The spin of six strongly repelling electrons on a seven-site cluster with 15 bonds

The seven sites have one orbital each, and the 15 bonds are 1–2–…–7, 1–4, 1–5, 1–6, 2–5, 2–6, 2–7, 3–5, 3–6 and 4–6. The Hamiltonian is H = −t Σ hᵢⱼ + U Σ nᵢ↑nᵢ↓, where hᵢⱼ = Σσ (c†ᵢσ cⱼσ + h.c.) hops along a bond. Here t = −1, so energies are in units of |t|.

This finite Hubbard model holds six electrons, and E(S) is its lowest energy with total spin S. Which spin does the ground state have at large U, and from which U on can that be proved?

Each U that suffices for the proof is rounded up, as are bounds marked ≤, and any U up to which a trial state wins is rounded down. Ratios and percentages come from the printed numbers.

The one-electron levels are −2.18320, −1.47881, −1.29019, −0.39257, 0, 0.80894 and 4.53582. The fully polarized state fills the lowest six, for an energy of −4.5358 at any U. There is one hole, and the product of the matrix elements −t is positive around every loop, so Nagaoka's theorem puts that state among the lowest at U = ∞. Let T be the hopping, P project on states with no doubly occupied site, and Q = 1 − P. At U = ∞ only PTP is left.

S | multiplets in P | in Q | lowest of T | lowest of PTP
0 | 35 | 455 | −9.9044 | −3.5852
1 | 63 | 525 | −9.0068 | −3.9560
2 | 35 | 105 | −7.5280 | −4.4477
3 | 7 | 0 | −4.5358 | −4.5358

The septet wins at U = ∞, and since that state feels no repulsion, its energy E* ≈ −4.5358 is an upper bound at every U. For another spin, let γ be the height of PTP above E*, and κ the depth of T below E*, so that Q(H − E*)Q ≥ U − κ. With B = QTP, the Schur complement shows that this spin lies above E* once U > κ + ‖B(PTP − E*)⁻¹B†‖, and more crudely once U > κ + ‖B‖²/γ. For S = 2 the crude value is about 2.9922 + 19.07/0.0881. Keeping all of QHQ gives the exact U at which the spin passes E*. Each value is rounded up and verified (0.4 s in all), and covers every larger U.

S | κ | γ | ‖B‖² | U that suffices: crude | with the resolvent | with all of QHQ
0 | 5.3686 | 0.9506 | 28.75 | 35.7 | 20 | 13.3
1 | 4.4710 | 0.5798 | 26.09 | 49.5 | 22.3 | 16.3
2 | 2.9922 | 0.0881 | 19.07 | 220 | 50.1 | 45.7

So the ground state is a septet for every U ≥ 45.7. The crude test asks for 4.8 times that, and the resolvent for 1.10 times. Trial states show where full polarization fails. Moving the top electron to the lowest orbital with its spin reversed gains 2.9921, and costs U times the double occupancy Σ⟨nᵢ↑⟩⟨nᵢ↓⟩ = 2×0.8438×0.2187 + 0.6689×0.2687 + 0.6599×0.1337 + 0.7597×0.0052 + 0.7571×0.0438 + 0.4668×0.1111 ≈ 0.726. A Gutzwiller factor g on the doubly occupied amplitudes trades one for the other.

g | ⟨T⟩ − E* ≤ | double occupancy ≤ | beats E* for U <
1 | −2.9921 | 0.72609 | 4.12
0.7 | −2.8147 | 0.56501 | 4.98
0.5 | −2.3108 | 0.39857 | 5.79
0.3 | −1.1996 | 0.19262 | 6.22
0.2 | −0.3703 | 0.09587 | 3.86
0.1 | 0.5831 | 0.02583 | never

The best state with one reversed spin beats E* up to U = 45.6. The threshold for full polarization therefore lies between 45.6 and 45.7. The table's best Gutzwiller state gets to 14% of the latter. Uncertified values of E(S) − E*, for the spins that depend on U, are:

U | S = 0 | S = 1 | S = 2
1 | −4.102 | −3.361 | −2.317
2 | −3.118 | −2.472 | −1.761
5 | −1.371 | −1.122 | −0.807
10 | −0.300 | −0.347 | −0.331
20 | 0.314 | 0.107 | −0.115
50 | 0.695 | 0.390 | 0.008
100 | 0.823 | 0.485 | 0.048

Other electron numbers N < 7 go the same way.

N | E* | other S | κ | γ | ‖B‖² | U with the resolvent | with all of QHQ
2 | −3.7082 (S = 0) | 1 | −0.0462 | 0.0462 | 0.00 | 0 | 0
3 | −4.9522 (S = 3/2) | 1/2 | 0.8930 | 0.2191 | 20.94 | 13.9 | 9.47
4 | −5.6142 (S = 1) | 0 | 1.7098 | 0.1582 | 25.23 | 35.4 | 30.6
4 | the same | 2 | −0.2694 | 0.2694 | 0.00 | 0 | 0
5 | −5.3448 (S = 5/2) | 1/2 | 3.2694 | 0.1084 | 27.08 | 60.4 | 55
5 | the same | 3/2 | 2.1832 | 0.0428 | 21.54 | 125 | 121